The scattering parameter of the tail 1/r⁶ − 1/r⁸ outside a hard core in four dimensions, ℓ = 0, bounded by its Born series

In the continuum in four dimensions, H = −∇² + g v(r) (ħ = 1, mass ½), with v(r) = 1/r⁶ − 1/r⁸ outside a hard core at r = 1, where the wavefunction vanishes. At zero energy and ℓ = 0 the radial function R approaches 1 − a/r². How tightly do N Born terms confine a at g = −45 and g = 1000, and what changes with v divided by r²?

Bounds are rounded outwards (lower ones down, upper ones up), as is the limit on the eigenvalues x, but coefficients in formulas go to the nearest. Percentages, except shares of μ, come from the printed numbers.

Expand r²R = Σ(−g)ⁿfₙ from the free solution f₀ = r² − 1. Later orders are bounded and solve −fₙ₊₁″ + fₙ₊₁′/r = v fₙ with fₙ₊₁(1) = 0. Then a = 1 + m₀g − m₁g² + m₂g³ − …, with mₙ = fₙ₊₁(∞).

v f₀ = 1/r⁴ − 2/r⁶ + 1/r⁸
f₁ = 1/16 − 1/(8r²) + 1/(12r⁴) − 1/(48r⁶)
m₀ = 1/16 = 0.0625
v f₁ = 1/(16r⁶) − 3/(16r⁸) + 5/(24r¹⁰) − 5/(48r¹²) + 1/(48r¹⁴)
f₂ = 1/1792 − 1/(384r⁴) + 1/(256r⁶) − 1/(384r⁸) + 1/(1152r¹⁰) − 1/(8064r¹²)
m₁ = 1/1792 ≈ 0.0005580357
v f₂ = 1/(1792r⁶) − 1/(1792r⁸) − 1/(384r¹⁰) + 5/(768r¹²) − 5/(768r¹⁴) + 1/(288r¹⁶) − 1/(1008r¹⁸) + 1/(8064r²⁰)
f₃ = 1/143360 − 1/(43008r⁴) + 1/(86016r⁶) + 1/(30720r⁸) − 1/(18432r¹⁰) + 5/(129024r¹²) − 1/(64512r¹⁴) + 1/(290304r¹⁶) − 1/(2903040r¹⁸)
m₂ = 1/143360 ≈ 6.975446×10⁻⁶
m₃ = 19/208732160, m₄ = 1/834928640, m₅ ≈ 1.578745×10⁻¹¹, m₆ ≈ 2.081840×10⁻¹³

These are moments of a positive measure μ on the eigenvalues x of the Birman–Schwinger kernel K = √v (−∇²)⁻¹ √v, and a − 1 = ∫ g dμ/(1 + gx). Here Tr K = 1/48 ≈ 0.020833 and Tr K² = 1/5376 ≈ 0.00018601, which exceeds each x², so 0 < x < 1/73. For g > −73, Jensen's inequality for dμ shows that 1 + (g/16)/(1 + g/112) is below a for repulsion and above it for attraction. For x dμ it gives a ≤ 1 + g/16 − (g²/1792)/(1 + g/80). For (1 − 73x)dμ, whose mean is (m₁ − 73m₂)/(m₀ − 73m₁) = 7/3120, it gives a ≥ 1 + (7605g/292208)/(1 + 7g/3120) + (5329g/146104)/(1 + g/73). With m₀m₂ − m₁² = 1/8028160, m₀m₃ − m₁m₂ = 3/1669857280 and m₁m₃ − m₂² = 1/467560038400, the two-point Gauss rule sharpens the first formula to 1 + (g/16 + g²/2912)/(1 + 3g/208 + g²/58240). Decimals are shown rounded, while these formulas, the Born sums and the bounds use unrounded ones. The tables use such rules for N moments, fixing nodes at the ends of the range as needed (Radau, Lobatto), and gaps are relative to a − 1 as found by direct integration.

At g = −45 the sector has no bound state, since 45 < 73:
N | Born sum | lower | upper | gap
1 | −1.813 | −6.34 | −1.81 | 82%
2 | −2.943 | −4.76 | −3.70 | 19%
3 | −3.578 | −4.582 | −4.395 | 3.4%
4 | −3.951 | −4.531 | −4.4885 | 0.77%
5 | −4.172 | −4.5014 | −4.49462 | 0.12%
6 | −4.304 | −4.49524 | −4.4948739 | 0.0067%
Direct integration (uncertified) gives −4.4948813, so the four-term sum misses by 9.9% and the Gauss rule by 0.12%.

At g = 1000 the series diverges, its radius being below m₀/m₁ ≈ 112.0:
N | Born sum | lower | upper | gap
1 | 63.50 | 5.2 | 63.5 | 401%
2 | −494.5 | 7.2 | 25.6 | 126%
3 | 6481 | 11.5 | 22.2 | 74%
4 | −84540 | 13.4 | 19.7 | 43%
5 | 1113000 | 13.8 | 16.35 | 18%
6 | −1.467×10⁷ | 15.32 | 16.24 | 6.3%
7 | 1.935×10⁸ | 15.35 | 15.609 | 1.8%
Direct integration (uncertified) gives 15.550, so the upper bound has 66% of the slack at N = 4.

With v divided by r²:
v f₀ = 1/r⁶ − 2/r⁸ + 1/r¹⁰
f₁ = 1/80 − 1/(24r⁴) + 1/(24r⁶) − 1/(80r⁸)
m₀ = 1/80 = 0.0125
v f₁ = 1/(80r⁸) − 1/(80r¹⁰) − 1/(24r¹²) + 1/(12r¹⁴) − 13/(240r¹⁶) + 1/(80r¹⁸)
f₂ = 11/201600 − 1/(3840r⁶) + 1/(6400r⁸) + 1/(2880r¹⁰) − 1/(2016r¹²) + 13/(53760r¹⁴) − 1/(23040r¹⁶)
m₁ = 11/201600 ≈ 0.00005456349
m₂ = 367/1257984000, m₃ ≈ 1.602259×10⁻⁹
Now Tr K = 1/120 ≈ 0.0083333 and Tr K² = 13/403200 ≈ 0.000032242, so 0 < x < 1/176. For g > −176, 1 + 0.00360080g/(1 + 253g/227760) + (34243g/3847872)/(1 + g/176) ≤ a ≤ 1 + g/80 − (11g²/201600)/(1 + 367g/68640). At g = −45 that is 0.29141 ≤ a ≤ 0.29201, around the integrated 0.2916826, a gap of 0.085% instead of 3.4%. The Gauss rule 1 + (g/80 + 0.0000221704g²)/(1 + 443g/72165 + 3.45703×10⁻⁶ g²) gives a ≤ 0.2916881. Numerically, the largest x is 1/181.0 instead of 1/75.83, and its share of μ 76% instead of 63%.